Laser alignment of singlet SnH₂ at 2000 GW/cm²

Treat singlet SnH₂ as a rigid rotor with polarizabilities 7.9, 8.32 and 5.83 Å³ along its principal axes of inertia a, b and c (B3LYP/def2-TZVPPD), in a linearly polarized, nonresonant laser. With no angular momentum about the polarization, a state is a function of the polarization's direction n = (x, y, z) in that frame. In GHz, with L = −i n×∇ on the unit sphere, rounded rotational constants, a coupling of 0.3163 per Å³·GW/cm² and an isotropic shift dropped,

H = 162.5 L_x² + 156.5 L_y² + 79.73 L_z² − 1310x² − 1580y².

Ignoring nuclear spin, bound the ground level E, the distance δ to the lowest level that is odd under n → −n, and the alignment ⟨y²⟩. All claims are about this model, not about experiment.

Bounds, including derived ones, are rounded outwards (lower ones down, upper ones up). Percentages come from the printed numbers.

Write X = x², Y = y² and Z = z², so that X + Y + Z = 1. Since ‖(iL_x − w·yz)ψ‖² ≥ 0, L_x² ≥ w(Z − Y) − w²YZ for any real w, and cyclically for the other axes. The choices w = (−2.36, 1.6, 1.13) give

162.5 L_x² ≥ −383.5(Z − Y) − 905.06YZ,
156.5 L_y² ≥ 250.4(X − Z) − 400.64ZX,
79.73 L_z² ≥ 90.0949(Y − X) − 101.807237XY,

so H ≥ U ≈ −1149.69X − 1106.41Y − 633.9Z − 905.06YZ − 400.64ZX − 101.81XY. A quadratic on a triangle is lowest at a corner, or at a stationary point of an edge or of the inside. The corners give −1149.69, −1106.41 and −633.90, and the stationary points −1158.09 at (0, 0.761, 0.239), −1158.10 at (0.713, 0.287, 0) and −1158.13 at (0.395, 0.499, 0.107). Hence E ≥ −1158.2, where the potential alone gives −1580.

The table shows what each square is worth, with the other w's optimized again. If the w's add to zero, U is the local energy of the exponential of a quadratic form, as in Barta's method. Slack is the distance to the best upper bound below, −1114.936703, relative to the zero-point energy 465.

choice | bound | slack
all three free | −1158.2 | 9.3%
sum zero: (−2.37, 1.43, 0.94) | −1164.2 | 11%
without 162.5 L_x² | −1372 | 55%
without 156.5 L_y² | −1245 | 28%
without 79.73 L_z² | −1204.7 | 19%

From above, |y|² has ⟨y²⟩ = 5/7 and energy 242.23·4/3 − 1580·5/7 − 1310/7, so E ≤ −992.7, too high by 26% of the zero-point energy. To converge, keep the spherical harmonics of one parity up to degree J (Ritz's upper bound), and among the rest replace the potential by −1580. That lowers H and leaves only degree J + 2 coupled, while higher degrees lie above 79.73(J + 4)(J + 5) − 1580.

J (even, odd) | E | odd level | δ | time
0, 1 | [−1265, −963] | [−1052, −967] | [−89, 298] | 10 ms
2, 3 | [−1116.3, −1110.5] | [−1022.78, −1021.92] | [87.7, 94.4] | 20 ms
4, 5 | [−1114.941, −1114.911] | [−1022.6457, −1022.6431] | [92.265, 92.298] | 10 ms
6, 7 | [−1114.936752, −1114.936703] | [−1022.6454315, −1022.6454288] | [92.2912, 92.2914] | 20 ms

This passes the three squares at J = 2. Without the laser δ would be 236.23, so it is now 0.39 of that. E is concave in the coefficient 1580 of −y², with slope −⟨y²⟩. It is at least −1104.84 at 1560 and −1125.19 at 1600, and at most −1114.93 midway. So (−1104.84 + 1114.93)/20 ≤ ⟨y²⟩ ≤ (−1114.93 + 1125.19)/20, and the b axis of singlet SnH₂ has 0.5045 ≤ ⟨y²⟩ ≤ 0.5130. The last Ritz state has means (0.321, 0.509, 0.17) for (X, Y, Z), uncertified.

Gaps and ratios use the printed bounds unless stated. Intermediate decimals and uncertified values are each rounded from full precision.